A parabolic quantum dot with Rashba coupling in a magnetic field

An electron in the continuum plane has H = ½π² + 4.5r² + 1.5(σ_xπ_y − σ_yπ_x) + ½σ_z, with π = p + 1.25(−y, x) for a field B = 2.5, Pauli matrices σ and ħ = m = e = 1. Enclose E, the lowest level with J = L_z + σ_z/2 = −5/2.

Bounds, including intermediate ones, are rounded outwards (lower ones down, upper ones up). Relative gaps and percentages come from the printed numbers.

The Fock–Darwin frequencies are Ω = √(9 + 1.5625) = 3.25 and Ω ± B/2 = 4.5 and 2. With n₊ and n₋ circular quanta, L_z = n₊ − n₋ and the energy is 3.25 + 4.5n₊ + 2n₋ + ½σ_z. The coupling raises n₊ while turning ↑ to ↓, with the squared element (1.5·4.5)²(n₊ + 1)/3.25 = (729/52)(n₊ + 1), and raises n₋ while turning ↓ to ↑, with (36/13)(n₋ + 1). The sector is a chain with energies aᵢ and bonds bᵢ from i to i + 1:
i | n₊, n₋, spin | aᵢ | bᵢ²
0 | 0, 2, ↓ | 6.75 | 108/13
1 | 0, 3, ↑ | 9.75 | 729/52
2 | 1, 3, ↓ | 13.25 | 144/13
3 | 1, 4, ↑ | 16.25 | 729/26
4 | 2, 4, ↓ | 19.75 | 180/13
5 | 2, 5, ↑ | 22.75 | 2187/52
6 | 3, 5, ↓ | 26.25 | 216/13
7 | 3, 6, ↑ | 29.25 | 729/13
8 | 4, 6, ↓ | 32.75 | 252/13
9 | 4, 7, ↑ | 35.75 | 3645/52

Read as a gauge field, the coupling costs 2.25, and the diamagnetic inequality gives H ≥ 3 − 2.25 − 0.5 = 0.25. Completing a square on each mode instead leaves 3.25 + 0.5 − 81/26 for ↑ and 3.25 − 0.5 − 18/13 for ↓, so H ≥ 33/52.

Cutting the chain gives upper bounds. For lower bounds, Cauchy–Schwarz trades each bond b of the tail for shifts −w and −b²/w of its two sites. If the tail then stays above ε, there are at most as many levels below ε as negative pivots dᵢ = aᵢ − ε − bᵢ²/dᵢ₊₁.

Keep 4 sites, with w alternating between 2.2 and 0.86 from b₃ on. Site 4 becomes 19.75 − 0.86 − (729/26)/2.2 ≥ 6.145, and site 5 becomes 22.75 − 2.2 − (180/13)/0.86 ≥ 4.449. Every two sites these rise by 0.13 and 3.3. At ε = 4.398:
  d₃ = 11.852 − 2.2 ≈ 9.652
  d₂ = 8.852 − (144/13)/9.652 ≈ 7.70437
  d₁ = 5.352 − (729/52)/7.70437 ≈ 3.53235
  d₀ = 2.352 − (108/13)/3.53235 ≈ 0.00011
With no negative pivots, E ≥ 4.398. The plain cut at ε = 4.416 has
  d₃ = 11.834
  d₂ = 8.834 − (144/13)/11.834 ≈ 7.89797
  d₁ = 5.334 − (729/52)/7.89797 ≈ 3.55896
  d₀ = 2.334 − (108/13)/3.55896 ≈ −0.00030
With one negative pivot, E ≤ 4.416.

Keep 8 sites, with w alternating between 2.2 and 0.67 from b₇ on. Site 8 becomes 32.75 − 0.67 − (729/13)/2.2 ≥ 6.59048951, and site 9 becomes 35.75 − 2.2 − (252/13)/0.67 ≥ 4.61773823. Every two sites these rise by 0.13 and 2.4. At ε = 4.40068793:
  d₇ = 24.84931207 − 2.2 ≈ 22.65
  d₆ = 21.84931207 − (216/13)/22.65 ≈ 21.1157
  d₅ = 18.34931207 − (2187/52)/21.1157 ≈ 16.35754
  d₄ = 15.34931207 − (180/13)/16.35754 ≈ 14.502843
  d₃ = 11.84931207 − (729/26)/14.502843 ≈ 9.9160041
  d₂ = 8.84931207 − (144/13)/9.9160041 ≈ 7.73223679
  d₁ = 5.34931207 − (729/52)/7.73223679 ≈ 3.536223419
  d₀ = 2.34931207 − (108/13)/3.536223419 ≈ 0.000000015
With no negative pivots, E ≥ 4.40068793. The plain cut at ε = 4.40068834 has
  d₇ = 24.84931166
  d₆ = 21.84931166 − (216/13)/24.8493 ≈ 21.180666
  d₅ = 18.34931166 − (2187/52)/21.180666 ≈ 16.36364736
  d₄ = 15.34931166 − (180/13)/16.36364736 ≈ 14.50315838246
  d₃ = 11.84931166 − (729/26)/14.50315838246 ≈ 9.91604576032
  d₂ = 8.84931166 − (144/13)/9.91604576032 ≈ 7.732241071112
  d₁ = 5.34931166 − (729/52)/7.732241071112 ≈ 3.53622401306
  d₀ = 2.34931166 − (108/13)/3.53622401306 ≈ −0.00000000041
With one negative pivot, E ≤ 4.40068834.

In exact arithmetic, with gaps relative to the oscillator energy 3.25:
sites | first w | lower | upper | relative gap | seconds
1 | 2.5 | 4.2 | 6.8 | 0.80 | 0.03
2 | 2.2 | 4.24 | 5.01 | 0.24 | 0.04
3 | 1.2 | 4.393 | 4.485 | 0.028 | 0.04
4 | 2.2 | 4.398 | 4.416 | 0.0055 | 0.04
5 | 0.86 | 4.4006 | 4.4017 | 3.4e-4 | 0.05
6 | 2.2 | 4.40067 | 4.40081 | 4.3e-5 | 0.04
8 | 2.2 | 4.40068793 | 4.40068834 | 1.3e-7 | 0.05
10 | 2.2 | 4.40068797291 | 4.40068797360 | 2.1e-10 | 0.04

The eigenstate's weights on sites 0 to 7 are about 0.5434, 0.3610, 0.0847, 0.0095, 0.0013, 6.6e-5, 6.2e-6 and 2.0e-7 (uncertified). They give ⟨σ_z⟩ ≈ −0.259. Second-order perturbation theory from site 0 gives 6.75 − (108/13)/3 ≈ 3.981, which is below the best lower bound by 13% of 3.25.

The lowest level at six values of J:
J | without the coupling | lower | upper
3/2 | 8.25 | 4.29117 | 4.29118
1/2 | 3.75 | 1.24326 | 1.24327
−1/2 | 2.75 | 1.52058 | 1.52059
−3/2 | 4.75 | 2.89231 | 2.89232
−5/2 | 6.75 | 4.40068 | 4.40069
−7/2 | 8.75 | 5.98162 | 5.98163
Of these, J = 1/2 is the lowest. Any other J has n₊ ≥ 2 or n₋ ≥ 4, so its quanta carry at least 8. Completing squares with a share 0.6 of that energy absorbs the coupling, and leaves at least 3.25 + 0.4·8 + min(0.5 − (81/26)/0.6, −0.5 − (18/13)/0.6) ≥ 1.757, so J = 1/2 is the ground state.